The best order of 9 unequal inverse-square repellers in a quartic well

9 classical particles move on the x axis: 6 of kind A (charge q = 1, trap energy 0.25x⁴) and 3 of kind B (charge q = 9, trap energy 2.25x⁴). A pair at distance r adds qq′/r². Find the order in the ground state, and enclose its energy E₀.

Bounds, including the cost of other orders, are rounded outwards (lower ones down, upper ones up), and the closest rival's energy down and its slack up. Percentages come from the printed bounds.

In a fixed order each pair energy is convex in x′ − x, so it lies above its tangent at trial positions, a constant force 2qq′/r³. The particles then decouple. With G the net force on one from the others, minimizing qx⁴/4 − Gx gives E ≥ E_trial − Σ [qx⁴/4 − Gx + ¾(G⁴/q)^(1/3)] for that whole order. Take AABABABAA at −2.96, −2.47, −1.63, −0.82, 0, 0.82, 1.63, 2.47, 2.96. For each later particle, a row gives the distance, the pair energy and the force on that particle.
A₁ | 0.49, 4.165, 17 | 1.33, 5.088, 7.651 | 2.14, 0.218, 0.204 | 2.96, 1.027, 0.694 | 3.78, 0.07, 0.037 | 4.59, 0.427, 0.186 | 5.43, 0.034, 0.012 | 5.92, 0.029, 0.01
A₂ | 0.84, 12.755, 30.369 | 1.65, 0.367, 0.445 | 2.47, 1.475, 1.194 | 3.29, 0.092, 0.056 | 4.1, 0.535, 0.261 | 4.94, 0.041, 0.017 | 5.43, 0.034, 0.012
B₃ | 0.81, 13.717, 33.87 | 1.63, 30.487, 37.407 | 2.45, 1.499, 1.224 | 3.26, 7.622, 4.676 | 4.1, 0.535, 0.261 | 4.59, 0.427, 0.186
A₄ | 0.82, 13.385, 32.646 | 1.64, 0.372, 0.453 | 2.45, 1.499, 1.224 | 3.29, 0.092, 0.056 | 3.78, 0.07, 0.037
B₅ | 0.82, 13.385, 32.646 | 1.63, 30.487, 37.407 | 2.47, 1.475, 1.194 | 2.96, 1.027, 0.694
A₆ | 0.81, 13.717, 33.87 | 1.65, 0.367, 0.445 | 2.14, 0.218, 0.204
B₇ | 0.84, 12.755, 30.369 | 1.33, 5.088, 7.651
A₈ | 0.49, 4.165, 17
particle | G | qx³ | slack
A₁ | −25.794 | −25.934 | 0.000375
A₂ | −15.354 | −15.069 | 0.00221
B₃ | −39.604 | −38.977 | 0.00273
A₄ | 0.103 | −0.551 | 0.234
B₅ | 0 | 0 | 0
A₆ | −0.103 | 0.551 | 0.234
B₇ | 39.604 | 38.977 | 0.00273
A₈ | 15.354 | 15.069 | 0.00221
A₉ | 25.794 | 25.934 | 0.000375
The rows' pair energies sum to 11.058 + 15.299 + 54.287 + 15.418 + 46.374 + 14.302 + 17.843 + 4.165, and the trap adds 88.985. The minimum for AABABABAA is therefore in [267.25, 267.74].

trial for AABABABAA | lower | upper | gap/E₀
equal spacing 0.7 from −2.8, matched to the equilibrium | 188 | 290 | 38%
equilibrium rounded to 0.1 | 263.9 | 268.5 | 1.7%
equilibrium rounded to 0.01 | 267.25 | 267.74 | 0.18%
equilibrium rounded to 0.001 | 267.7262 | 267.7322 | 0.0022%

The closest rival, AAABABBAA, taken at −3.044, −2.584, −2.161, −1.376, −0.553, 0.277, 1.619, 2.464, 2.954, has the unbalanced forces 0.055, −0.112, 0.119, 0.02, −0.048, −0.029, −0.023, 0.033, 0.03, so it can't go below its energy less its slack, 269.618 − 0.003 = 269.615. Certifying all 44 orders (up to reflection) at their equilibria, in interval arithmetic, took 0.08 s. The table has the lowest 14 and the highest two.
rank | order | spacings | E, at least
1 | AABABABAA | 0.49, 0.84, 0.81, 0.82, 0.82, 0.81, 0.84, 0.49 | 267.7320
2 | AAABABBAA | 0.46, 0.42, 0.78, 0.82, 0.83, 1.34, 0.85, 0.49 | 269.61
3 | AAABBABAA | 0.46, 0.42, 0.79, 1.35, 0.83, 0.82, 0.84, 0.49 | 269.79
4 | AABAABBAA | 0.49, 0.84, 0.77, 0.41, 0.78, 1.33, 0.84, 0.49 | 270.47
5 | AAABABABA | 0.46, 0.42, 0.78, 0.81, 0.82, 0.81, 0.81, 0.96 | 270.90
6 | AABAABABA | 0.49, 0.83, 0.76, 0.40, 0.77, 0.80, 0.80, 0.95 | 271.99
7 | AAABBBAAA | 0.46, 0.42, 0.79, 1.36, 1.36, 0.79, 0.42, 0.46 | 272.01
8 | AABABAABA | 0.49, 0.83, 0.80, 0.81, 0.76, 0.40, 0.76, 0.95 | 272.17
9 | AAABAABBA | 0.46, 0.42, 0.78, 0.77, 0.41, 0.77, 1.32, 0.96 | 273.38
10 | AAABBAABA | 0.46, 0.42, 0.78, 1.33, 0.77, 0.41, 0.76, 0.95 | 274.01
11 | AAAABBBAA | 0.45, 0.40, 0.39, 0.76, 1.36, 1.35, 0.85, 0.49 | 274.21
12 | AAAABABBA | 0.44, 0.40, 0.39, 0.75, 0.82, 0.83, 1.33, 0.96 | 274.90
13 | AAAABBABA | 0.44, 0.40, 0.39, 0.75, 1.34, 0.82, 0.81, 0.96 | 275.36
14 | AABAAABBA | 0.48, 0.83, 0.74, 0.38, 0.38, 0.75, 1.30, 0.95 | 276.00
43 | BAAAAABAB | 0.70, 0.35, 0.34, 0.34, 0.36, 0.70, 0.76, 0.77 | 302.78
44 | BAAAAAABB | 0.69, 0.35, 0.34, 0.33, 0.34, 0.35, 0.69, 1.25 | 308.91
The first equilibrium's energy is at most 267.7321. So 267.7320 ≤ E₀ ≤ 267.7321, and the ground state is AABABABAA. Any inequivalent order costs at least 1.8 more, about 0.67% of E₀.